Hydrogen in a lens-shaped cavity

Hard paraboloids keep an electron to r + z < 6 and r − z < 8, with H = −½∇² − 1/r, in atomic units. Enclose E, the lowest level with L_z = 0, in the 3D continuum.

Bounds are rounded outwards (lower ones down, upper ones up), as are the least and greatest ratios before they are added. Gaps come from the printed numbers.

The cavity runs from z = −4 to 3, so the free atom gives E ≥ −0.5. The ball of radius 3 about the nucleus fits inside, so a local-energy bound in it gives E ≤ −0.4239. The ball of radius 7 contains the cavity, so a local-energy bound in it gives E ≥ −0.4999.

With ξ = r + z, η = r − z and ψ = f(ξ)g(η), r(H − ε)ψ/ψ = α(ξ) + β(η) − 1, where
  αf = −ξf″ − f′ − ½εξf,
  βg = −ηg″ − g′ − ½εηg.
For positive f and g that vanish at the wall, min α + min β ≥ 1 proves E ≥ ε, and max α + max β ≤ 1 proves E ≤ ε, since (H − ε)ψ/ψ then has one sign (Barta). Put ξ = 6t in f and η = 8t in g, with derivatives in t from now on. When a quotient's numerator and denominator are expanded in t^j(1 − t)^(n − j), it is a weighted mean of the ratios of their coefficients.

At ε = −0.6:
  6αf = −t f″ − f′ + 10.8t f, and a finite α needs f″(1) = −f′(1),
  f = (1 − t)(39 − 86t + 101t² − 68t³ + 26t⁴ − 4t⁵) = 39 − 125t + 187t² − 169t³ + 94t⁴ − 30t⁵ + 4t⁶,
  α = (125 − 201.8t − 30.8t² + 484.8t³ − 590.4t⁴ + 280.8t⁵ − 43.2t⁶)/[6(39 − 86t + 101t² − 68t³ + 26t⁴ − 4t⁵)],
  with ratios 125/234 ≈ 0.5342, 548.2/888 ≈ 0.6173, 835.2/1536 ≈ 0.5438, 843.6/1536 ≈ 0.5492, 536.2/918 ≈ 0.5841, 172.2/312 ≈ 0.5519, 24.4/48 ≈ 0.5083.
  βg = −0.125t g″ − 0.125g′ + 2.4t g, and a finite β needs g″(1) = −g′(1),
  g = (1 − t)(19 − 56t + 79t² − 62t³ + 27t⁴ − 5t⁵) = 19 − 75t + 135t² − 141t³ + 89t⁴ − 32t⁵ + 5t⁶,
  β = (9.375 − 12.525t − 33.9t² + 112.1t³ − 126.3t⁴ + 64.8t⁵ − 12t⁶)/(19 − 56t + 79t² − 62t³ + 27t⁴ − 5t⁵),
  with ratios 9.375/19 ≈ 0.4934, 43.725/58 ≈ 0.7539, 44.1/84 ≈ 0.5250, 38.75/74 ≈ 0.5236, 21.975/40 ≈ 0.5494, 6.525/13 ≈ 0.5019, 1.55/2 ≈ 0.7750.
Since 0.508 + 0.493 > 1, E ≥ −0.6.

At ε = −0.3:
  6αf = −t f″ − f′ + 5.4t f,
  f = (1 − t)(6 − 9t + 8t² − 4t³ + t⁴) = 6 − 15t + 17t² − 12t³ + 5t⁴ − t⁵,
  α = (15 − 20.6t + 6.4t² + 18.2t³ − 21.6t⁴ + 5.4t⁵)/[6(6 − 9t + 8t² − 4t³ + t⁴)],
  with ratios 15/36 ≈ 0.4167, 54.4/126 ≈ 0.4317, 74/192 ≈ 0.3854, 63.8/156 ≈ 0.4090, 26.6/66 ≈ 0.4030, 2.8/12 ≈ 0.2333.
  βg = −0.125t g″ − 0.125g′ + 1.2t g,
  g = (1 − t)(7 − 11t + 9t² − 4t³ + t⁴) = 7 − 18t + 20t² − 13t³ + 5t⁴ − t⁵,
  β = (2.25 + 0.65t − 6.325t² + 7.675t³ − 4.8t⁴ + 1.2t⁵)/(7 − 11t + 9t² − 4t³ + t⁴),
  with ratios 2.25/7 ≈ 0.3214, 11.9/24 ≈ 0.4958, 18.775/35 ≈ 0.5364, 15.1/27 ≈ 0.5593, 5.425/11 ≈ 0.4932, 0.65/2 ≈ 0.3250.
Since 0.432 + 0.560 < 1, E ≤ −0.3.

Polynomials fitted to flatten α and β do better, and are checked exactly. Numerical solutions guide the fits and each ε. The ranges are taken at ε ≈ E, and gaps are relative to the free level's binding 1/2. Degrees 2, 3 and 4 gave no enclosure.
degree | range of α | range of β | lower | upper | relative gap | seconds
6 | 0.0049 | 0.020 | −0.505 | −0.474 | 0.062 | 0.1
8 | 6.3e-5 | 5.0e-4 | −0.48497 | −0.48435 | 0.0012 | 0.1
11 | 3.6e-8 | 6.8e-7 | −0.48461466 | −0.48461388 | 1.6e-6 | 0.1
15 | 4.7e-13 | 2.8e-11 | −0.484614241621 | −0.484614241587 | 6.8e-11 | 0.2
α and β approach the separation constants 0.5052 and 0.4948 (uncertified).

Varying the limit on r + z:
limit on r + z | lower | upper
4.2 | −0.43833 | −0.43832
5.4 | −0.47606 | −0.47605
6 | −0.48462 | −0.48461
8.4 | −0.49599 | −0.49598